Stark shift of phenylphosphine at 40 kV/cm

Treat phenylphosphine (SMILES Pc1ccccc1), with the dihedral C–C–P–(lone pair) near 90°, as a rigid rotor with principal axes a, b and c, ignoring nuclear spin and any torsion or inversion (whose tunnelling can average away a component of a real dipole). Its calculated dipole (B3LYP/def2-SVPD) is 0.71 D along the a axis and 0.57 D along the c axis. With no angular momentum about the field, a state is a function of the field's direction n = (x, y, z) in the frame (a, b, c). In GHz, with its rounded rotational constants, a coupling of 0.5034 per D·kV/cm and L = −i n×∇ on the unit sphere,

H = 5.45 L_x² + 1.49 L_y² + 1.18 L_z² − 14.3x − 11.5z.

Bound its lowest eigenvalue E, and how well 40 kV/cm orients the dipole. All claims are about this model, not about experiment.

Bounds, including derived ones and any figure marked "at least", are rounded outwards (lower ones down, upper ones up), and the field term's minimum is rounded down. Gaps and percentages come from the printed bounds.

The field term alone gives E ≥ −18.3505. To use the kinetic energy, take Barta's bound E ≥ min Hψ/ψ with ψ = exp(k·n). The linear part of this local energy is (2.67k_x − 14.3)x + (6.94k_z − 11.5)z, when k_y = 0, and the rest is −5.45(n×k)_x² − 1.49(n×k)_y² − 1.18(n×k)_z². Cancelling the linear part, with k ≈ (5.36, 0, 1.66), proves E ≥ −48.9, worse than before. The better choice k = (1.7, 0, 0.86) has

Hψ/ψ ≈ −9.761x − 5.5316z − 1.102x² + 4.3568xz − 7.441y² − 4.3061z².

Add 7.442(x² + y² + z² − 1), which is zero, and complete the squares:

6.34(x + 0.3436z − 0.7698)² + 0.00098y² + 2.387(z − 0.4561)² − 11.6956.

Done in exact fractions, this gives E ≥ −11.696.

From above, k = (2, 0, 1) has |⟨n⟩| = coth 2|k| − 1/(2|k|) = 0.7766542, with |k| = 2.236068, and energy (0.7766542/2.236068)(1.335·2² + 3.47·1² − 14.3·2 − 11.5·1). Hence E ≤ −10.867.

For a convergent ladder, keep the spherical harmonics up to J, and within the rest replace the field term by its minimum, about −18.3505. That lowers H and leaves only shell J + 1 coupled; higher shells lie above 1.18(J + 2)(J + 3) − 18.3505. At J = 0 the coupled levels solve E = −14.3²/[3(−15.68 − E)] − 11.5²/[3(−11.41 − E)], the rest of shell 1 lies at −11.72, and the bound is the least of all these.

J | lower | Ritz (upper) | gap/|E| | time
0 | −21 | 0 | 193% | 5 ms
1 | −15.6 | −8.7 | 63% | 4 ms
2 | −11.36 | −10.62 | 6.8% | 5 ms
3 | −10.915 | −10.884 | 0.28% | 6 ms
4 | −10.90263 | −10.90187 | 0.0070% | 6 ms
5 | −10.902409 | −10.902397 | 0.00011% | 9 ms
6 | −10.902406 | −10.902405 | 9.2×10⁻⁶% | 10 ms

So the exponentials miss E by 7.3% from below and 0.32% from above, and the ladder passes them at J = 2 and J = 3. Second-order perturbation theory, −(14.3²/2.67 + 11.5²/6.94)/3 = −31.9, is too low by at least 20. Harmonic libration about the field, with quanta 7.395 and 10.24, gives half their sum less 18.3505, or −9.53, too high by at least 1.3. Taken alone, the dipole along a gives [−8.8122, −8.8121] and the dipole along c gives [−4.5067, −4.5066]; their sum is too low by at least 2.4.

E is concave in the field, and its slope against the relative field is −√(14.3² + 11.5²)⟨cos⟩, for the angle between dipole and field. At 39.6 and 40.4 kV/cm it is at least −10.76292 and −11.04212, against at most −10.9024 midway. So (−10.76292 + 10.9024)/0.01 ≤ √(14.3² + 11.5²)⟨cos⟩ ≤ (−10.9024 + 11.04212)/0.01, and for phenylphosphine ⟨cos⟩ lies in [0.7600, 0.7614]. The last Ritz state has ⟨n⟩ = (0.692, 0, 0.354), uncertified, for a dipole along (0.779, 0, 0.627). The next eigenvalue of this H, 2.67 above E without a field, lies in [−2.637632, −2.637625] by the last row's matrices, which is 8.26477 to 8.26479 above it.

Gaps and ratios use the printed bounds unless stated. Intermediate decimals and uncertified values are each rounded from full precision. The comparisons with E use the table's best bounds, which are tighter than the worked exponentials'.